A few dressed operators in place of all of T1 and T2: two C–H σ bonds and one unpaired electron of the cyclopropylmethyl radical with the three bonds at C1 each 16° out of plane

The cyclopropylmethyl radical (C₄H₇, SMILES [CH2]C1CC1, with its heavy atoms numbered from the left), with the three bonds at C1 each 16° out of plane. Bond lengths in Å: C1–H5, C1–H6 1.07. We keep 5 electrons in 5 atom-centred combinations of ROHF/cc-pVDZ orbitals of the doublet, and freeze the other 26. They are 1 = sp(C1→H5), 2 = s(H5), 3 = sp(C1→H6), 4 = s(H6), 5 = p(C1).

H = Σ h_pq E_pq + ½ Σ (pq|rs)(E_pq E_rs − δ_qr E_ps), where E_pq = a_p†a_q + b_p†b_q, and a and b annihilate up and down electrons. Our bounds are for this finite model, defined by these rounded integrals, with h_pq = h_qp, (pq|rs) = (qp|rs) = (rs|pq) and all others zero. Repulsion integrals under 6 were replaced by their mean field. All energies are in millihartree.
h11 = −2455, h22 = −1850, h33 = −2461, h44 = −1844, h55 = −2099, h12 = −411, h13 = −137, h14 = −71, h15 = −15, h23 = −67, h24 = −37, h25 = 2, h34 = −410, h35 = −18, h45 = 3
(11|11) = 812, (11|22) = 504, (11|33) = 648, (11|44) = 377, (11|55) = 550, (22|22) = 802, (22|33) = 378, (22|44) = 264, (22|55) = 349, (33|33) = 813, (33|44) = 505, (33|55) = 551, (44|44) = 802, (44|55) = 349, (55|55) = 539
(12|12) = 16, (13|13) = 64, (14|14) = 7, (15|15) = 53, (23|23) = 7, (25|25) = 7, (34|34) = 16, (35|35) = 54, (45|45) = 7
(11|13) = 25, (11|14) = 24, (11|23) = 6, (11|24) = −6, (11|34) = −23, (11|35) = −21, (11|45) = 11, (22|12) = 26, (22|13) = 21, (22|14) = 15, (22|23) = −23, (22|24) = −6, (22|25) = −26, (22|34) = −8, (22|35) = −19, (33|12) = −23, (33|13) = 25, (33|14) = 6, (33|15) = −22, (33|23) = 24, (33|24) = −6, (33|25) = 11, (44|12) = −8, (44|13) = 21, (44|14) = −23, (44|15) = −19, (44|23) = 15, (44|24) = −7, (44|34) = 27, (44|45) = −25, (55|12) = −11, (55|14) = 14, (55|15) = 19, (55|23) = 14, (55|25) = 10, (55|34) = −11, (55|35) = 20, (55|45) = 10
(12|13) = 6, (13|14) = −6, (13|15) = −9, (13|23) = −6, (13|34) = 6, (13|35) = −9, (15|35) = 16, (25|35) = 6

Can we bound the energy E of the lowest doublet to within 0.4 with a few well-chosen sums of cubic operators? The variational 2-RDM (two-electron reduced density matrix) lower bound, or bootstrap, is a semidefinite program. Its unknowns are the one- and two-body moments (expectation values), and it minimizes ⟨H⟩ under conditions that the true state meets. The moments that it finds, the minimizer, need not be those of any state. They can be taken real, and averaged over spin rotations. For an open shell, averaging over rotations makes the program smaller but the bound weaker. We start with the sum rules ⟨N⟩ = 5, ⟨E_pq N⟩ = 5⟨E_pq⟩ and ⟨S²⟩ = ¾, and with ⟨O†O⟩ ≥ 0 for every O that removes two electrons (the P condition), adds two (Q) or moves one (G). The three-index conditions T1 and T2 are large, so we impose them only on a few chosen operators, such as eigenvectors of their matrices at the current minimizer. Each can give a separate inequality, or a row of a small matrix, which covers their combinations too. At each step we try further conditions, shortlist them by their results, and from that list keep the cheapest that meets the target, or else the cheapest that gains at least two thirds as much as the best.

For orbital 1, say, α1 = a1†a1, β1 = b1†b1, α1′ = 1 − α1, n1 = E11, q1 = n1 − 1, and S1 is its spin. A configuration lists the number of electrons in each orbital. The upper bound comes from a trial state, here the lowest doublet eigenvector, at −7793.011. Its main configurations, with their weights rounded down, are 11111 33.4%, 11201 15.1%, 20111 14.7%, 02111 9.2%, 11021 9.0%, 20201 5.9%. Numbers are computed in floating point unless they are called proved. Proved bounds are rounded outwards. Unproved energies and gains can be off by 1 in their last digit, as we round them so that they add up. Working uses the printed numbers, an expectation value given without working uses the unrounded moments, and a 0 may be a small number rounded.

Step 1. P, Q and G give −7797.504, which leaves a gap of 4.493. We show a few of the moments, rounded, in units of 10⁻⁴. We mostly pick ones that differ a lot from the trial state's, or that a test below depends on.
moment | meaning | trial state | minimizer
S1·S2 | spin correlation of sp(C1→H5) and s(H5) | −4323 | −4379
S1·S5 | spin correlation of sp(C1→H5) and p(C1) | 221 | 383
S2·S5 | spin correlation of s(H5) and p(C1) | −233 | −376
S3·S5 | spin correlation of sp(C1→H6) and p(C1) | 215 | 383
S4·S5 | spin correlation of s(H6) and p(C1) | −227 | −386
E31 | an electron from sp(C1→H5) to sp(C1→H6) | −129 | −128
E31² | a pair from sp(C1→H5) to sp(C1→H6) | −68 | −131
Against the trial state, the minimizer changes the terms of H that move no electrons by −6.75. Among the others, it saves most on moving an electron from sp(C1→H5) to sp(C1→H6) (−0.53), then a pair from sp(C1→H5) to sp(C1→H6) (−0.40).

Erdahl's T1 condition is ⟨O†O + OO†⟩ ≥ 0 for any sum O of products of three annihilators. The three-body terms cancel. T2 is like T1, but for products of a creator followed by two annihilators.
We count one eigenvector for each spin multiplet, and mark the quartets with a star. T1's lowest eigenvalues are −56, −50, −29, −25, −21, −20, −18. T2's lowest eigenvalues are −68, −66, −58, −54, −51, −49, −43. The lowest eigenvector of T2 begins 0.50 a3†a5b3 + 0.40 a4†a5b4 − 0.27 a3†b5a3 + 0.23 b3†b5b3 − 0.21 a4†b5a4. These terms carry 58% of its weight, and on their own give ⟨O†O + OO†⟩ = 213, so the small terms are what makes it negative.

To find the numbered tests, we scan thousands of simple three-index inequalities at the minimizer, and pick a few that it breaks, favouring short ones with a large estimated gain.

(1) This tests the spins and occupations of sp(C1→H5), s(H5) and p(C1) with the T1 operators u = a1a2b5 and v = a1b2a5, writing (u,v) for ⟨u†v + vu†⟩.
(u,u) = ⟨α1α2β5 + α1′α2′β5′⟩ = ⟨1 − α1 − α2 − β5 + α1α2 + α1β5 + α2β5⟩ = 10000 − 5466 − 4546 − 4976 + 16 + 2583 + 2386 = −3, which is already impossible
(v,v) = ⟨α1β2α5 + α1′β2′α5′⟩ = ⟨1 − α1 − β2 − α5 + α1β2 + α1α5 + β2α5⟩ = 10000 − 5466 − 4546 − 4976 + 2935 + 2839 + 2386 = 3172
(u,v) = ⟨−a2†b5†b2a5⟩ = −251
For O = 14u + v, (O,O) = 196(−3) + 3172 + 28(−251) = −4444, which is impossible. The trial state gives 809.

T2′ extends T2 by letting each of its two squares add its own single annihilators, on any of the same orbitals, to O. Three sets in braces give the orbitals for each of O's three factors. Eigenvectors halfway to the trial state are taken at the mean of its moments and the minimizer's.
A condition's cost is its number of Lagrange multipliers: one for an equation or inequality, and r(r + 1)/2 for each spin block with r rows, which makes 1000 for P, Q and G. Its gain is the rise in the bound when we add it and solve again.
To search for good orbitals for a type of condition, we estimate the gains of many choices, solve with up to three of the most promising, and list the best. Other candidates may just take the orbitals of a numbered test. In all we solve with 13 conditions, and list 11.
condition | cost | gain
lowest T1 eigenvector | 1 | 1.142
lowest T2 eigenvector | 1 | 0.462
T1 on {1}{2}{5} | 4 | 0.855
5 lowest T1 eigenvectors as separate inequalities | 5 | 1.363
5 lowest T2 eigenvectors as separate inequalities | 5 | 1.250
10 lowest T1 eigenvectors as separate inequalities | 10 | 1.535
5 lowest T1 eigenvectors as one matrix | 15 | 1.593
5 lowest T2 eigenvectors as one matrix | 15 | 1.474
5 lowest T2 eigenvectors halfway to the trial state as one matrix | 15 | 1.855
T2 on {1,2}†{5}{1,2} | 46 | 0.369
T2′ on the commutators [H, a_p] | 120 | 0.000
We keep the 5 lowest T1 eigenvectors as separate inequalities, and the gap falls to 3.130.

Step 2.
moment | meaning | trial state | minimizer
S1·S2 | spin correlation of sp(C1→H5) and s(H5) | −4323 | −4365
S1·S5 | spin correlation of sp(C1→H5) and p(C1) | 221 | 271
S3·S5 | spin correlation of sp(C1→H6) and p(C1) | 215 | 266
S4·S5 | spin correlation of s(H6) and p(C1) | −227 | −282
E31² | a pair from sp(C1→H5) to sp(C1→H6) | −68 | −144

T1's lowest eigenvalues are −41, −40, −17, −15, −15, −14, −14. T2's lowest eigenvalues are −57, −52, −45, −43, −37, −30, −28*. The lowest eigenvector of T2 begins 0.40 a4†a5b4 + 0.38 a3†a5b3 − 0.36 a3†a5b4 − 0.36 a4†a5b3 − 0.20 a4†b5a4. These terms carry 60% of its weight, and on their own give ⟨O†O + OO†⟩ = 209.

(2) This tests the amplitude for moving an electron from s(H5) to p(C1) with the T2 operators u = b1†a1a2, v = b1†a1a5 and w = b5†a2a5.
(u,u) = ⟨α1β1′α2 + α1′β1α2′⟩ = ⟨β1 − α1β1 + α1α2 − β1α2⟩ = 5465 − 2549 + 16 − 2926 = 6
(v,v) = ⟨α1β1′α5 + α1′β1α5′⟩ = ⟨β1 − α1β1 + α1α5 − β1α5⟩ = 5465 − 2549 + 2802 − 2622 = 3096
(w,w) = ⟨α2α5β5′ + α2′α5′β5⟩ = ⟨β5 + α2α5 − α2β5 − α5β5⟩ = 4978 + 2175 − 2344 − 23 = 4786
(u,v) = ⟨a5†a2α1 − a5†a2β1⟩ = −200 − (−87) = −113
(u,w) = ⟨a1†b5†b1a5⟩ = −181
(v,w) = ⟨−a1†b5†b1a2⟩ = −113
For O = 20u + v + w, (O,O) = 400(6) + 3096 + 4786 + 40(−113) + 40(−181) + 2(−113) = −1704, which is impossible. The trial state gives 4473.

We solve with 11 conditions, and list 10.
condition | cost | gain
lowest T1 eigenvector | 1 | 0.257
lowest T2 eigenvector | 1 | 0.236
5 lowest T1 eigenvectors as separate inequalities | 5 | 0.401
5 lowest T2 eigenvectors as separate inequalities | 5 | 0.467
(2) with any coefficients | 6 | 0.062
10 lowest T2 eigenvectors as separate inequalities | 10 | 0.771
5 lowest T1 eigenvectors as one matrix | 15 | 0.632
5 lowest T2 eigenvectors as one matrix | 15 | 0.491
T1 on {2}{5}{1,2,3,5} | 24 | 0.284
5 lowest T1 eigenvectors in one matrix with those kept | 55 | 0.951
We keep the 10 lowest T2 eigenvectors as separate inequalities, and the gap falls to 2.359.

Step 3.
moment | meaning | trial state | minimizer
S2·S3 | spin correlation of s(H5) and sp(C1→H6) | −95 | −73
S3·S4 | spin correlation of sp(C1→H6) and s(H6) | −4314 | −4342
S3·S5 | spin correlation of sp(C1→H6) and p(C1) | 215 | 254
E51 | an electron from sp(C1→H5) to p(C1) | 509 | 550
E31² | a pair from sp(C1→H5) to sp(C1→H6) | −68 | −132

T1's lowest eigenvalues are −37, −28, −15, −13, −12, −9.1, −8.5. T2's lowest eigenvalues are −48, −42, −33, −29, −23, −20, −20. The lowest eigenvector of T2 begins 0.44 a3†a5b3 + 0.33 a4†a5b4 + 0.31 a3†a5b4 + 0.31 a4†a5b3 − 0.23 a3†b5a3. These terms carry 55% of its weight, and on their own give ⟨O†O + OO†⟩ = 258.

(3) This tests the spins and occupations of sp(C1→H6), s(H6) and p(C1) with the T1 operators u = a3a4b5 and v = a3b4a5.
(u,u) = ⟨α3α4β5 + α3′α4′β5′⟩ = ⟨1 − α3 − α4 − β5 + α3α4 + α3β5 + α4β5⟩ = 10000 − 5518 − 4498 − 4973 + 21 + 2651 + 2316 = −1, which is already impossible
(v,v) = ⟨α3β4α5 + α3′β4′α5′⟩ = ⟨1 − α3 − β4 − α5 + α3β4 + α3α5 + β4α5⟩ = 10000 − 5518 − 4498 − 4973 + 2916 + 2820 + 2316 = 3063
(u,v) = ⟨−a4†b5†b4a5⟩ = −164
For O = 18u + v, (O,O) = 324(−1) + 3063 + 36(−164) = −3165, which is impossible. The trial state gives 1101. Mixing in 3165/4266 ≈ 74% of the trial state would repair it, so alone it can close at most that much of the gap.

We solve with 11 conditions, and list 10.
condition | cost | gain
lowest T1 eigenvector | 1 | 0.170
(3) alone | 1 | 0.087
5 lowest T1 eigenvectors as separate inequalities | 5 | 0.305
5 lowest T2 eigenvectors as separate inequalities | 5 | 0.230
5 lowest T1 eigenvectors as one matrix | 15 | 0.401
5 lowest T2 eigenvectors as one matrix | 15 | 0.290
5 lowest T2 eigenvectors halfway to the trial state as one matrix | 15 | 0.503
T2 on {3,5}†{4}{3,4} | 24 | 0.008
5 lowest T1 eigenvectors in one matrix with those kept | 55 | 0.625
5 lowest T2 eigenvectors in one matrix with those kept | 106 | 0.609
We keep the 5 lowest T2 eigenvectors halfway to the trial state as one matrix, and the gap falls to 1.856.

Step 4. The unit is now 10⁻⁵.
moment | meaning | trial state | minimizer
q1q3 | excess electrons in sp(C1→H5) times excess electrons in sp(C1→H6) | −1232 | −1829
q2q3 | excess electrons in s(H5) times excess electrons in sp(C1→H6) | 1252 | 1851
S1·S2 | spin correlation of sp(C1→H5) and s(H5) | −43229 | −43383
E31 | an electron from sp(C1→H5) to sp(C1→H6) | −1288 | −1261
E41E32 | electrons from sp(C1→H5) to s(H6) and from s(H5) to sp(C1→H6) | 956 | 1453
Against the trial state, the minimizer changes the terms of H that move no electrons by −1.47. Among the others, it saves most on moving an electron from sp(C1→H5) to sp(C1→H6) (−0.35), then a pair from sp(C1→H5) to sp(C1→H6) (−0.29), then an electron from sp(C1→H6) to p(C1) (−0.11).

T1's lowest eigenvalues are −278, −230, −161, −111*, −103, −94, −81. T2's lowest eigenvalues are −362, −339, −309, −260, −238, −210, −197. The lowest eigenvector of T2 begins 0.43 a1†a5b1 + 0.38 a2†a5b2 − 0.25 a1†a3b1 − 0.22 a1†b5a1 + 0.21 b1†b5b1. These terms carry 48% of its weight, and on their own give ⟨O†O + OO†⟩ = 3877.

(4) This tests the spins and occupations of sp(C1→H5), s(H5) and p(C1) with the T1 operators u = a1a2b5, v = a3a4b5 and w = a1b2a5.
(u,u) = ⟨α1α2β5 + α1′α2′β5′⟩ = ⟨1 − α1 − α2 − β5 + α1α2 + α1β5 + α2β5⟩ = 55
(v,v) = ⟨α3α4β5 + α3′α4′β5′⟩ = ⟨1 − α3 − α4 − β5 + α3α4 + α3β5 + α4β5⟩ = 69
(w,w) = ⟨α1β2α5 + α1′β2′α5′⟩ = ⟨1 − α1 − β2 − α5 + α1β2 + α1α5 + β2α5⟩ = 30539
(u,v) = ⟨a3†a4†a2a1⟩ = −33
(u,w) = ⟨−a2†b5†b2a5⟩ = −1608
(v,w) = 0
For O = 19u + 6v + w, (O,O) = 361(55) + 36(69) + 30539 + 228(−33) + 38(−1608) + 12(0) = −15750, which is impossible. The trial state gives 9508. So alone it can close at most 15750/25258 ≈ 62% of the gap.

condition | cost | gain
lowest T1 eigenvector | 1 | 0.111
lowest T2 eigenvector | 1 | 0.112
(4) alone | 1 | 0.052
5 lowest T1 eigenvectors as separate inequalities | 5 | 0.252
5 lowest T2 eigenvectors as separate inequalities | 5 | 0.236
5 lowest T1 eigenvectors as one matrix | 11 | 0.300
5 lowest T2 eigenvectors as one matrix | 15 | 0.309
5 lowest T1 eigenvectors in one matrix with those kept | 46 | 0.447
5 lowest T2 eigenvectors in one matrix with those kept | 191 | 0.741
We keep the 5 lowest T2 eigenvectors in one matrix with those kept, and the gap falls to 1.115.

Step 5. The unit is now 10⁻⁴.
moment | meaning | trial state | minimizer
q1q4 | excess electrons in sp(C1→H5) times excess electrons in s(H6) | 125 | 145
q2q3 | excess electrons in s(H5) times excess electrons in sp(C1→H6) | 125 | 147
S3·S4 | spin correlation of sp(C1→H6) and s(H6) | −4314 | −4323
E31 | an electron from sp(C1→H5) to sp(C1→H6) | −129 | −112
E41E32 | electrons from sp(C1→H5) to s(H6) and from s(H5) to sp(C1→H6) | 96 | 142

T1's lowest eigenvalues are −12, −8.6, −7.3, −6.3, −4.2, −3.8*, −3.6. T2's lowest eigenvalues are −15, −12, −12, −11, −10, −10, −9.1. The lowest eigenvector of T2 begins 0.29 b5†b2b1 − 0.25 b4†b2b1 + 0.25 a4†b2a2 − 0.23 a2†a4b1 + 0.20 a2†a4b2. These terms carry 30% of its weight, and on their own give ⟨O†O + OO†⟩ = 362.

(5) This tests the amplitude for moving two electrons from sp(C1→H5) and s(H5) to sp(C1→H6) and s(H6) with the T1 operators u = a3a4a5, v = a1a2a5 and w = a1a3a4.
(u,u) = ⟨α3α4α5 + α3′α4′α5′⟩ = ⟨1 − α3 − α4 − α5 + α3α4 + α3α5 + α4α5⟩ = 0
(v,v) = ⟨α1α2α5 + α1′α2′α5′⟩ = ⟨1 − α1 − α2 − α5 + α1α2 + α1α5 + α2α5⟩ = 3
(w,w) = ⟨α1α3α4 + α1′α3′α4′⟩ = ⟨1 − α1 − α3 − α4 + α1α3 + α1α4 + α3α4⟩ = 15
(u,v) = ⟨a3†a4†a2a1⟩ = −4
(u,w) = ⟨−a5†a1 + a5†a1α3 + a5†a1α4⟩ = 0
(v,w) = ⟨a2†a5†a4a3⟩ = −5
For O = 4u + 3v + w, (O,O) = 16(0) + 9(3) + 15 + 24(−4) + 8(0) + 6(−5) = −84, which is impossible. The trial state gives 40. So alone it can close at most 84/124 ≈ 68% of the gap.

condition | cost | gain
(5) alone | 1 | 0.061
5 lowest T1 eigenvectors as separate inequalities | 5 | 0.134
5 lowest T2 eigenvectors as separate inequalities | 5 | 0.165
10 lowest T2 eigenvectors as separate inequalities | 10 | 0.204
5 lowest T1 eigenvectors as one matrix | 15 | 0.160
5 lowest T1 eigenvectors halfway to the trial state as one matrix | 15 | 0.225
5 lowest T2 eigenvectors as one matrix | 15 | 0.178
5 lowest T1 eigenvectors in one matrix with those kept | 55 | 0.182
5 lowest T2 eigenvectors in one matrix with those kept | 301 | 0.284
We keep the 10 lowest T2 eigenvectors as separate inequalities, and the gap falls to 0.911.

Step 6.
moment | meaning | trial state | minimizer
S1·S5 | spin correlation of sp(C1→H5) and p(C1) | 221 | 250
S2·S5 | spin correlation of s(H5) and p(C1) | −233 | −263
E31 | an electron from sp(C1→H5) to sp(C1→H6) | −129 | −112
E32 | an electron from s(H5) to sp(C1→H6) | −6 | 26
E41E32 | electrons from sp(C1→H5) to s(H6) and from s(H5) to sp(C1→H6) | 96 | 142

T1's lowest eigenvalues are −5.8, −4.2, −3.9, −3.7, −2.8, −2.5, −2.1. T2's lowest eigenvalues are −7.8, −6.7, −6.4, −6.3, −4.9, −4.5, −4.4. The lowest eigenvector of T2 begins 0.37 a1†b3a3 − 0.35 a2†b3a3 + 0.33 a2†b4a4 − 0.26 a1†b4a4 + 0.24 a1†a3b2. These terms carry 49% of its weight, and on their own give ⟨O†O + OO†⟩ = 232.

(6) This tests the amplitude for moving two electrons from sp(C1→H5) and s(H5) to sp(C1→H6) and s(H6) with the T1 operators u = a1a2a5 and v = a3a4a5.
(u,u) = ⟨α1α2α5 + α1′α2′α5′⟩ = ⟨1 − α1 − α2 − α5 + α1α2 + α1α5 + α2α5⟩ = 10000 − 5469 − 4543 − 4977 + 22 + 2798 + 2171 = 2
(v,v) = ⟨α3α4α5 + α3′α4′α5′⟩ = ⟨1 − α3 − α4 − α5 + α3α4 + α3α5 + α4α5⟩ = 10000 − 5518 − 4493 − 4977 + 22 + 2817 + 2150 = 1
(u,v) = ⟨a3†a4†a2a1⟩ = −3
For O = u + v, (O,O) = 2 + 1 + 2(−3) = −3, which is impossible. The trial state gives 2.

We solve with 11 conditions, and list 10.
condition | cost | gain
lowest T1 eigenvector | 1 | 0.039
(6) with any coefficients | 3 | 0.015
5 lowest T1 eigenvectors as separate inequalities | 5 | 0.075
5 lowest T2 eigenvectors as separate inequalities | 5 | 0.095
5 lowest T1 eigenvectors as one matrix | 15 | 0.100
5 lowest T2 eigenvectors as one matrix | 15 | 0.109
5 lowest T2 eigenvectors halfway to the trial state as one matrix | 15 | 0.154
T1 on {4}{5}{2,3,4,5} | 24 | 0.001
5 lowest T1 eigenvectors in one matrix with those kept | 55 | 0.113
5 lowest T2 eigenvectors in one matrix with those kept | 596 | 0.307
We keep the 5 lowest T2 eigenvectors in one matrix with those kept, and the gap falls to 0.604.

We stop here, at our limit of six steps.

These six additions cost 827, and fall short of the target. Leaving out each addition in turn would lose 0.000, 0.000, 0.000, 0.000, 0.000 and 0.307. For comparison, P, Q and G would leave 0.386 with all of T1 at a cost of 875, or 0.030 with all of T2′ at a cost of 10455.

For the member of the multiplet with Sz = S, which S₊ annihilates, instead of the average over rotations, P, Q and G alone would cost 2795 and leave an energy gap of 1.199.

For the conditions that we kept, the Lagrange multipliers write H as a constant plus terms with nonnegative expectation values (a sum-of-squares certificate, too long to print). Rounding them and the trial state, checking in exact arithmetic and rounding the result outwards proves −7793.616 ≤ E ≤ −7793.011.
Evaluating the certificate in the trial state shows where the remaining gap is, rounded so as to add up: 0.006 in P, 0.010 in Q, 0.183 in G and 0.405 in step 6's addition. The other conditions have under 0.001 each.